Casimir bounds for Ni₅Fe₂ as a pair of butterflies sharing a body site

Sites 1, 3 are Fe³⁺ (s = 5/2); sites 2, 4, 5, 6, 7 are Ni²⁺ (s = 1). H = Σ J Sᵢ·Sⱼ over 10 bonds (model values, cm⁻¹):
J = 40 on 1–2, 2–3
J = 10 on 1–4, 1–5, 3–6, 3–7
J = 4 on 2–4, 2–5, 2–6, 2–7
Bound E₀, the lowest of its 8748 energies, by splitting H into solvable pieces.

Bounds are rounded outwards (lower ones down, upper ones up). Gaps, the slack and its shares come from the printed numbers.

If H is a sum of pieces, E₀ is at least the sum of their lowest eigenvalues. S(A) sums the spins on the sites A, so S(A)² = Σ s(s+1) + 2Σ Sᵢ·Sⱼ. Two such spins of sizes a and b, coupled to c (written a ⊗ b → c), have S(A)·S(B) = [c(c+1) − a(a+1) − b(b+1)]/2. Images are under the 8 symmetries generated by (6 7), (4 5) and (1 3)(4 6)(5 7).

Minimizing each bond, E₀ ≥ −2×40×1×(5/2 + 1) − 4×10×1×(5/2 + 1) − 4×4×1×(1 + 1) = −452. That would need S₂·S(1,3…7) = −2×3.5 − 4×2 = −15, below its minimum −10.

A star is a site with some of its neighbours. A linear program shares the couplings among stars:
  4 S₂·S(1,3…7) ≥ −4×1×(9 + 1) = −40
  10 S₁·S(4,5) ≥ −10×2×(5/2 + 1) = −70; likewise S₃·S(6,7)
  36 S₂·S(1,3) ≥ −36×1×(5 + 1) = −216
Pairs in several pieces get their full J: 36 + 4 = 40 on 1–2 (and pairs equivalent by symmetry). So E₀ ≥ −40 − 2×70 − 216 = −396. No weights do better: ⟨Sᵢ·Sⱼ⟩ = −3 on 1–2, 2–3; −3.5 on 1–4, 1–5, 3–6, 3–7; −1 on 2–4, 2–5, 2–6, 2–7 obeys all such inequalities at this energy. But it makes S(1,2,4)² = 12.75 + 2×(−3 − 3.5 − 1) = −2.25, below its minimum 0.75.

Adding triangles:
  6 S₁·S(2,4,5) ≥ −6×(5/2)×(3 + 1) = −60; likewise S₃·S(2,6,7)
  2 S(1,2,4)² ≥ 2×(1/2)×(3/2) = 1.5; likewise S(1,2,5)², S(2,3,6)² and S(2,3,7)²
  26 S₂·S(1,3) ≥ −26×1×(5 + 1) = −156
Pairs in several pieces get their full J: 26 + 6 + 2×4 = 40 on 1–2; 6 + 4 = 10 on 1–4 (and pairs equivalent by symmetry). Subtract the squares' s(s+1) terms, 8×8.75 + 16×2 = 102. So E₀ ≥ −2×60 + 4×1.5 − 156 − 102 = −372. Bicliques such as S(1,2)·S(4,5) gain nothing.

S(A)², S(B)² and S(A)·S(B) commute, so mixed pieces are solvable too, bonded or not:
  10 S₂·S(1,3,4,6) + 1.3 S(1,3,4,6)² is least at 1 ⊗ 3 → 2: 10×(−4) + 1.3×12 = −24.4 [4 images]
  −2.6 S(1,4)·S(3,6) + 1.2 S(1,4)² + 1.2 S(3,6)² is least at 3/2 ⊗ 3/2 → 3: −2.6×2.25 + 1.2×3.75 + 1.2×3.75 = 3.15 [4 images]
  −16 S₂·S₄ ≥ −16×1×1 = −16; likewise S₂·S₅, S₂·S₆ and S₂·S₇
Pairs in several pieces get their full J: 4×10 = 40 on 1–2; 4×2.6 − 4×2.6 = 0 on 1–3; 2×2.6 + 2×2.4 = 10 on 1–4; 2×2.6 − 2×2.6 = 0 on 1–6; 2×10 − 16 = 4 on 2–4; 2.6 − 2.6 = 0 on 4–6 (and pairs equivalent by symmetry). Subtract the squares' s(s+1) terms, 20×2 + 20×8.75 = 215. So E₀ ≥ −4×24.4 + 4×3.15 − 4×16 − 215 = −364.

Any state's mean energy bounds E₀ from above. A collinear state with 2, 4, 5, 6, 7 down frustrates 2–4, 2–5, 2–6, 2–7 and gives −2×100 − 4×25 + 4×4 = −284. In a coupled state Sᵢ acts as gᵢS(A) (projection theorem), with g = 1 at first. Joining A to B adds the energy K times the product S(A)·S(B), where K = Σ J gᵢgⱼ over the bonds between them:
  Align S(1,3) to 5: g = 1/2.
  Align S(2,4,5,6,7) to 5: g = 1/5, inner bonds 4×4×1 = 16.
  S(1,3) with S(2,4,5,6,7), 5 ⊗ 5 → 0: product (0 − 30 − 30)/2 = −30, K = 2×40×(1/5)×(1/2) + 4×10×(1/5)×(1/2) = 12, energy −360.
So E₀ ≤ 16 − 360 = −344, with S = 0.

method | certified E₀ | relative gap to −352.10
10 bonds | ≥ −452.00 | 28%
+ 69 stars | ≥ −396.00 | 12%
+ 4 triangles | ≥ −372.00 | 5.7%
+ 2 bicliques | ≥ −372.00 | 5.7%
12 pieces as above | ≥ −364.00 | 3.4%
SDP, ⟨O†O⟩ ≥ 0 for O linear in the spins (7 moments, <0.1 s) | ≥ −470.00 | 33%
SDP, O quadratic (61 moments, <0.1 s) | ≥ −352.69 | 0.17%
collinear | ≤ −284.00 | 19%
coupled | ≤ −344.00 | 2.3%
diagonalization (blocks ≤ 210, <0.1 s) | −352.11 to −352.10 | 0

Uncertified ⟨Sᵢ·Sⱼ⟩, averaged over images, in the ground state (coupled state in brackets): −2.94 (−3.00) on 1–2, −3.31 (−3.00) on 1–4, 0.97 (1.00) on 2–4. The last split's slack, −352.1 + 364 = 11.9, divides among its pieces by how far their means in that state (from unrounded correlations) exceed their minima:
piece | mean | minimum | share with images
−2.6 S(1,4)·S(3,6) + 1.2 S(1,4)² + 1.2 S(3,6)² | 5.52 | 3.15 | 80%
−16 S₂·S₄ | −15.53 | −16 | 16%
10 S₂·S(1,3,4,6) + 1.3 S(1,3,4,6)² | −24.26 | −24.4 | 5%
Rounding makes the shares total 101%.

Diagonalization finds S = 0 for the ground state. It puts other total spins, led by 1, above −346.31, so at least 5.79 cm⁻¹ higher.